Rydberg blockade on an 18-site patch of the maple-leaf lattice, at detuning Δ = 2

18 atoms sit on a triangular grid of spacing 1 (dots are empty):
 .   1   .   .
   .   2   3   4
 .   .   .   5
   6   7   8   9
10  11  12  13
  14   .  15  16
17  18   .   .
A radius of 1.3 blockades 29 pairs. No such pair may be doubly excited. In units of half the Rabi frequency, H = −Σ σˣᵢ − Δk on the allowed configurations, where k counts excited atoms and Δ = 2. Bound the lowest energy E₀.

Bounds, including those on Hψ/ψ, ⟨k⟩ and the cliques' levels, are rounded outwards (lower ones down, upper ones up). Widths come from the printed bounds.

Keeping the blockade only inside the cliques {1,2}, {3,4,5}, {6,10,11}, {7,8,12}, {9}, {13,15,16}, {14,17,18} enlarges the space, which can only lower the energy. Each clique is then a superatom whose drive grows as √size, with lowest level −(2 + √(4 + 4×3))/2 = −3, −(2 + √(4 + 4×2))/2 > −2.733 and −(2 + √(4 + 4×1))/2 > −2.415, so E₀ ≥ −5×3 − 2.733 − 2.415 = −20.148.

Off-diagonal elements are ≤ 0, so E₀ ≥ min Hψ/ψ for any ψ > 0 (Barta). The N(k) configurations with k excitations leave at most F(k) atoms free to be excited. Take ψ = 1.1ᵏ. Then Hψ/ψ (last column) is lowest for an excited set that leaves the most free:
k | N | such a set | its free atoms | F | −k/1.1 − 2k − 1.1F ≥
0 | 1 | {} | {1…18} | 18 | −19.8
1 | 18 | {1} | {3…18} | 16 | −20.51
2 | 124 | {1,3} | {6…18} | 13 | −20.12
3 | 418 | {1,3,9} | {6,7,10,11,12,14…18} | 10 | −19.73
4 | 728 | {1,3,9,16} | {6,7,10,11,12,14,17,18} | 8 | −20.44
5 | 631 | {1,3,9,12,16} | {6,10,14,17,18} | 5 | −20.05
6 | 235 | {1,3,6,9,12,16} | {14,17,18} | 3 | −20.76
7 | 27 | {1,3,6,9,12,14,16} | {} | 0 | −20.37
So this ψ gives E₀ ≥ −20.76. From above, ψ = 1.5ᵏ weights the rows by N×2.25ᵏ ≈ 1, 40.5, 628, 4761, 18,658, 36,387, 30,490, 7882. The unrounded weights give ⟨k⟩ ≥ 5.162, so E₀ ≤ −(2 + 2/1.5)⟨k⟩ ≤ −17.20.

Now let ψ be any function of k. Barta gives E₀ ≥ −20.38 if every ratio r(k) = ψ(k+1)/ψ(k) has F(k)r(k) ≤ 20.38 − 2k − k/r(k−1). Rounding each down:
  r(0) = 20.38/18 → 1.132
  r(1) = (20.38 − 2 − 1/1.132)/16 → 1.093
  r(2) = (20.38 − 4 − 2/1.093)/13 → 1.119
  r(3) = (20.38 − 6 − 3/1.119)/10 → 1.169
  r(4) = (20.38 − 8 − 4/1.169)/8 → 1.119
  r(5) = (20.38 − 10 − 5/1.119)/5 → 1.182
  r(6) = (20.38 − 12 − 6/1.182)/3 → 1.101
and finally 20.38 − 14 − 7/1.101 ≈ 0.022 ≥ 0. This is a tridiagonal eigenproblem with squared off-diagonals (k+1)F(k) = 18, 32, 39, 40, 40, 30, 21. Rayleigh's upper bound replaces F(k) by its mean (k+1)N(k+1)/N(k), giving 18, 2²×124/18 ≈ 27.6, 3²×418/124 ≈ 30.3, 4²×728/418 ≈ 27.9, 5²×631/728 ≈ 21.7, 6²×235/631 ≈ 13.4, 7²×27/235 ≈ 5.63.

Barta's and Rayleigh's bounds, each optimized separately, with parameters counted after symmetry and widths relative to the 4.3483 that driving provably gains below −14:
  ψ(k), from the two tridiagonal eigenvalues (7 parameters): [−20.3741, −17.2998], 71%
  a factor per excited atom (17 parameters, 0.1 s): [−19.4797, −18.2608], 28%
  × a function of k (23 parameters, 0.2 s): [−19.3050, −18.2639], 24%
  × a factor per free atom (36 parameters, 0.8 s): [−18.5347, −18.3385], 4.5%
  × pair factors at distance 2 in the blockade graph (58 parameters, 4 s): [−18.4851, −18.3410], 3.3%
  eigenvector (all 2182 configurations): [−18.3484, −18.3483]

Elsewhere ψ(k) gives [−4.00, −3.71] at Δ = −4, [−11.26, −9.42] at Δ = 0 and [−141.04, −140.28] at Δ = 20. For large Δ the ends approach −7Δ − 21/Δ and −7Δ − 5.63/Δ.